Weighted clusters for the spin-1/2 Heisenberg model on a six-coordinated hexagonal net, J = (0.5, 0.2, 1)

Spins 1/2 sit on an infinite six-coordinated hexagonal net. Its 3D cell has six sites (A1 to A6), and A4(0,0,1) is A4 shifted by (0,0,1) cells. Each cell's 18 bonds form three symmetry classes:
class 1, J₁ = 0.5: A1–A4(0,0,1), A1–A6, A2–A4, A2–A5(0,0,1), A3–A5, A3–A6(0,0,1) (making chains)
class 2, J₂ = 0.2: A1–A2(0,1,0), A1–A3(1,1,0), A2–A3(1,0,0), A4–A5(1,1,0), A4–A6(1,0,0), A5–A6(0,−1,0) (making triangles)
class 3, J₃ = 1: A1–A2, A1–A3, A2–A3, A4–A5, A4–A6, A5–A6 (making triangles)
H = Σ J Sᵢ·Sⱼ counts each bond once, with ħ = 1. Bound the ground-state energy per site, e.

Bounds are rounded outwards (lower ones down, upper ones up), and a tiny safety margin can shift even round values. Unless stated otherwise, gaps and percentages come from the printed numbers.

Let c₁, c₂, c₃ be the means of ⟨S·S⟩ over each class. Then e = 0.5 c₁ + 0.2 c₂ + c₃. Adding angular momenta shows 2c₁ + c₂ ≥ −5/4 on a three-arm star (A1, A6, A2(0,1,0), A4(0,0,1)), 2c₁ + 2c₃ ≥ −3/2 on a four-arm star (A1, A2, A3, A6, A4(0,0,1)) and 3c₃ ≥ −3/4 on a triangle (A1, A2, A3). Multiplying by 0.2, 0.05 and 0.3 and summing gives e ≥ −0.5500.

Any state bounds e from above. These repeat a unit along the given cell vectors, perhaps with commuting or disjoint gates on top, so that interval arithmetic can evaluate them on the infinite lattice.
optimized unit | repeated by | e ≤
18 unentangled spins | (1,0,0) (0,1,0) (0,0,3) | −0.275 + 10⁻⁶
18 spins with 54 commuting gates exp(−iθSᶻSᶻ), one a bond, in local axes | (1,0,0) (0,1,0) (0,0,3) | −0.3689
one 12-site and one 6-site cluster | (1,0,0) (0,1,0) (0,0,3) | −0.3784
one 12-site and one 6-site cluster joined by three 4-site gates | (1,0,0) (0,1,0) (0,0,3) | −0.3887

For Anderson's cluster bound, spread one cell's total couplings, 3 for c₁, 1.2 for c₂ and 6 for c₃, over the matching terms in a cluster, to make an operator W. Averaged over its symmetry copies, ⟨W⟩ = 6e in the ground state, so e ≥ λ/6 for its lowest eigenvalue λ. The weights can be tuned, and other terms added with weights that cancel over equivalent places, since neither changes that average. These are five of 46 clusters tried with tuned weights, each the best trade-off of bound and simplicity in its size range, except IV, picked as a weaker contrast:
I, A1 with its six neighbours: A1, A2, A3, A2(0,1,0), A3(1,1,0), A6, A4(0,0,1)
II, A1 with its six neighbours and two further sites: A1, A2, A3, A2(0,1,0), A3(1,1,0), A6, A4(0,0,1), A4, A6(0,0,1)
III, A1 with its six neighbours and four further sites: A1, A2, A3, A2(0,1,0), A3(1,1,0), A6, A4(0,0,1), A4, A6(0,0,1), A5, A5(0,0,1)
IV, a hexagon with six of its 18 neighbours: A1, A3, A2(−1,0,0), A1(−1,0,0), A3(0,1,0), A2(0,1,0), A6, A4(−1,0,0), A5(0,1,0), A6(0,0,1), A4(−1,0,1), A5(0,1,1)
V, a class-3 bond with its nine neighbours and two further sites: A1, A2, A3, A4, A4(0,0,1), A6, A5(0,0,1), A3(1,0,0), A3(1,1,0), A1(0,−1,0), A2(0,1,0), A5, A6(0,0,1)

The table has certified lower bounds on e, with the number of free weights in brackets. The gap is from a row's best bound to the best trial state's energy, relative to that energy's magnitude, 0.3887.
cluster | sites | bonds by class | equal weights | tuned weights | added pair terms | added four-site terms | gap | seconds
I | 7 | 2+3+3 | −0.5501 | −0.4470 (2) | none free | none free | 15% | <0.1
II | 9 | 4+3+5 | −0.5802 | −0.4467 (4) | −0.4410 (7) | −0.4385 (13) | 13% | 0.5
III | 11 | 6+3+9 | −0.4689 | −0.4384 (7) | −0.4335 (15) | −0.4312 (144) | 11% | 24
IV | 12 | 6+9+3 | −0.8285 | −0.8115 (1) | −0.8114 (2) | none free | 109% | 0.5
V | 13 | 6+6+9 | −0.4689 | −0.4356 (8) | −0.4303 (24) | not run | 11% | 3
On V, tuned weights close 42% of the gap from −0.4689 and added pair terms 6.6%. The 11 sites of III beat the 12 of IV by 0.3802.

Number the sites of V from 1 to 13. Each row's terms share its weight evenly.
for | terms | equal weight | mean in a ground state of that W | tuned weight
c₁ | 1–5, 2–4 | 1 | −0.403 | 1.283
c₁ | 1–6, 2–7 | 1 | −0.403 | 1.283
c₁ | 3–12, 3–13 | 1 | −0.403 | 0.434
c₂ | 1–9, 2–8 | 0.4 | 0.000 | 0.518
c₂ | 1–11, 2–10 | 0.4 | 0.000 | 0.517
c₂ | 8–10, 9–11 | 0.4 | −0.750 | 0.165
c₃ | 1–2 | 2/3 | −0.199 | 1.64
c₃ | 1–3, 2–3 | 4/3 | −0.199 | 2.842
c₃ | 4–6, 5–7 | 4/3 | −0.226 | 0.515
c₃ | 4–12, 5–13 | 4/3 | −0.226 | 0.501
c₃ | 6–12, 7–13 | 4/3 | −0.226 | 0.502
Equal weights let c₂ be −0.750 on 8–10 but 0.000 on the equivalent 1–9. Tuning gives these two terms the weights 0.083 and 0.26, and both means become −0.137 in a mixture of the tuned W's lowest states. For total Sᶻ = 1/2, 3/2, 5/2, 7/2, 9/2, W's lowest levels are −2.6131, −2.6039, −2.5600, −2.2675, −1.8236, and no other sector goes below the least of them. With these rounded weights, interval Cholesky factorization proves W ≥ −2.6132, so e ≥ −0.4356.

That optimum still tells apart operators that the lattice makes equivalent. Added terms equalize the sets (a), (b) and (c) in turn, each the best of up to four tried, using five of the 16 further free weights.
set | added terms | mean just before its turn | weight
(a) | S·S on 4–8, 5–9 | 0.130 | 0.207
(a) | S·S on 4–9, 5–8 | −0.153 | −0.222
(a) | S·S on 6–11, 7–10 | 0.131 | 0.242
(a) | S·S on 10–12, 11–13 | −0.107 | −0.227
(b) | S·S on 1–8, 2–9 | −0.052 | 0.076
(b) | S·S on 3–10, 3–11 | −0.091 | −0.076
(c) | S·S on 4–11, 5–10 | −0.283 | −0.037
(c) | S·S on 8–12, 9–13 | −0.240 | 0.037
The eleven earlier weights are now 1.246, 1.256, 0.498, 0.634, 0.562, 0.004, 1.663, 2.781, 0.523, 0.562, 0.471. With this rounding, W ≥ −2.5850, so e ≥ −0.4309, a gain of 0.0047. With unrounded weights, the three steps bring 89%, 8% and 3% of the gain. The table's −0.4303 comes from a separate certificate, with all 24 free weights tuned to seven decimals.

The best lower bound is the table's entry for V with added pair terms, whose certificate isn't printed. So −0.4303 ≤ e ≤ −0.3887, which is 0.1137 to 0.1553 below the unentangled state's −0.275. Diagonalizing 18 sites with periods (1,1,−1) (1,0,1) (0,1,1) gives an uncertified −0.3923.
uncertified mean | optimum of cluster V | best trial state | difference × coefficient in e
c₁ | −0.3790 | −0.3178 | 0.0306
c₂ | −0.1162 | −0.0569 | 0.0119
c₃ | −0.2175 | −0.2185 | −0.0010
The last column adds up to 0.0415, which differs from cluster V's gap of 0.0416 owing to rounding.

Retuning cluster V, without added terms, at other values of J₂ gives these bounds, beside its uncertified means:
J₂ | e ≥ | c₁ | c₂ | c₃
−0.4 | −0.4840 | −0.38 | 0.22 | −0.21
−0.2 | −0.4434 | −0.38 | 0.19 | −0.21
0 | −0.4139 | −0.39 | −0.03 | −0.22
0.4 | −0.4665 | −0.37 | −0.17 | −0.21
0.6 | −0.5026 | −0.35 | −0.19 | −0.21
1 | −0.5835 | −0.32 | −0.21 | −0.21
Used as a trial state at another J₂, the original ground state has energy e + (c₂)(J₂ − 0.2), which can't be below that row's bound. Since e ≤ −0.3887, J₂ = 1 gives c₂ ≥ (−0.5835 + 0.3887)/0.8 ≥ −0.244 and J₂ = 0 gives c₂ ≤ (−0.4139 + 0.3887)/(−0.2) ≤ 0.126.